Bose–Bose mixture on the square-kagome lattice at filling 1/2 + 1/2

Each site of the infinite square-kagome lattice (a square array of squares of A sites, whose facing sides form triangles with a shared tip B) holds any number of bosons a and b, with n = n_a + n_b. An A site (2/3 of all) has 2 square bonds and 2 tip bonds, and a B site has 4 tip bonds.
H = −Σ_square K_ij − ¼ Σ_tip K_ij + Σ u_i, with K_ij = a_i†a_j + b_i†b_j + h.c. and u = 8n_a(n_a − 1) + 8n_b(n_b − 1) + 8n_a n_b.
Bound e, the lowest energy per site at mean density ⟨n_a⟩ = 1/2 and ⟨n_b⟩ = 1/2.

Bounds and percentage ranges are rounded outwards (lower ends down, upper ends up). Gaps and other percentages come from the printed numbers.

Anderson's bound writes H as a sum of overlapping cluster Hamiltonians h, each at least its lowest level. A chemical potential handles the density: replacing u by v = u − 4n shifts e by −4. Each h conserves N = Σ n, so small N can be diagonalized (levels at or near the minimum are rounded down, to certified floors). For the tail of large N, h is bounded by a sum of one-site floors, since ±K_ij ≤ n_i + n_j, and minimizing over the composition gives u ≥ 6n² − 8n.
A square bond has h = −K₁₂ + 0.4(v₁ + v₂). On |a, b⟩, |ab, 0⟩ (symmetrized) it is [−3.2, −2; −2, 0]. For N = 0…3 the lowest levels, with their (N_a, N_b), are 0, −2.6 (1, 0), −4.1613 (1, 1), −3.273 (2, 1). For whole n the floor is 2.4n² − 5.8n ≥ 2n − 6 on each end, so h ≥ 2N − 12, which is at least −4 from N = 4 on.
A tip bond, from A to B, has h = −¼K₁₂ + 0.1v₁ + ¼v₂. On |0, ab⟩, |b, a⟩, |a, b⟩, |ab, 0⟩ it is [0, −1/4, −1/4, 0; −1/4, −1.4, 0, −1/4; −1/4, 0, −1.4, −1/4; 0, −1/4, −1/4, 0]. For N = 0…3 the lowest levels, with their (N_a, N_b), are 0, −1.091 (1, 0), −1.5603 (1, 1), −1.192 (2, 1). For whole n the floor is 0.6n² − 1.45n ≥ n − 2.5 on A and 1.5n² − 3.25n ≥ n − 2.75 on B, so h ≥ N − 5.25, which is at least −1.25 from N = 4 on.
So e ≥ 4 + 2/3 × (−4.1613) + 4/3 × (−1.5603) ≥ −0.855.

Trial states bound e from above. The best Gutzwiller product of one-site states that was found has probabilities P(0), P(1), … ≈ 0.067, 0.865, 0.067, 0.001, <0.001, … with |⟨a⟩| = 0.40 and |⟨b⟩| = 0.40 on A, and 0.019, 0.963, 0.018, <0.001, … with |⟨a⟩| = 0.22 and |⟨b⟩| = 0.22 on B. From its unrounded amplitudes, on-site energy 0.4669 and hopping −0.5346 give e ≤ −0.067. Products of clusters of 2 and 1 sites, holding 1/2 of the square bonds, give −0.157. Those of 3 sites, holding 1/2 of the square bonds and 1/2 of the tip bonds, give −0.174. A pair gas starts from n = 1 everywhere, each boson in the same superposition, with energy 0. Exciting a bond to the normalized first-order correction to its two sites costs Δ = 9.6, with matrix element τ = 0.6√10 and 0.4743 on square and tip bonds. Let ψ be the square root of a distribution that excites disjoint bonds with weight y² each, y = 0.18 and 0.046. As ψ ≥ 0 and no off-diagonal element of H is positive, other hops can be dropped, and a bond that is excited with probability w adds at most w(Δ − 2τ/y). The monomer–dimer recursion gives w ≥ 0.02933 and 0.001971. With 2/3 and 4/3 bonds per site that adds at most −0.253, so e ≤ −0.253.

In the table, a cluster's bonds first have equal weights within a class, each with its share of its ends. Then each u, n_a, n_b and bond gets its own weight. The chemical potential is optimized for every entry. Sectors up to the listed N (lower for a row's smaller clusters) are certified one by one, on symmetric states, which hold the lowest level by Perron–Frobenius. A star is all the bonds at one site. A star's rim is the bonds among its tips. An asterisk means that the tail's floor is reached, so a higher N could do better. Gaps from the reweighted bounds to −0.253 are relative to T = 0.466, the size of the retained hopping energy in the pair gas.
clusters | sites | N ≤ | states in the largest sector | e ≥ (equal) | e ≥ (reweighted) | gap | seconds
bonds | 2, 2 | 18 | 100 | −0.855 | −0.829 | 124% | 3
pairs of adjacent bonds of one class | 3, 3, 3 | 7 | 78 | −0.578 | −0.523 | 58% | 1
triangles | 3 | 7 | 78 | −0.637 | −0.637 | 82% | 0.2
4-rings + tip bonds | 4, 2 | 8 | 177 | −0.591 | −0.575 | 69% | 0.7
stars | 5, 5 | 12 | 12300 | −0.474 | −0.426* | 37% | 30
stars with their rims | 5, 5 | 12 | 22100 | −0.530 | −0.425* | 37% | 54

For the stars with their rims, leaving the weights of n, of u or of the bonds unoptimized gives −0.473, −0.511 or −0.522. With all weights free, also making equivalent sites agree on every P(n) up to n = 4 gives −0.421. Thus −0.421 ≤ e ≤ −0.253, and the Gutzwiller bound is too high by 39% to 76% of T.

With the hopping scaled by s, using reweighted pairs of adjacent bonds of one class:
s | e ≥ | Gutzwiller e ≤
1/4 | −0.030 | 0.000
1/2 | −0.126 | 0.000
3/4 | −0.292 | 0.000
5/4 | −0.808 | −0.246
3/2 | −1.135 | −0.490
2 | −1.879 | −1.105
As e is concave in s, the true hopping energy at s = 1 is at least (−1.879 + 0.253)/1 = −1.626 and at most (−0.253 + 0.03)/0.75 < −0.297.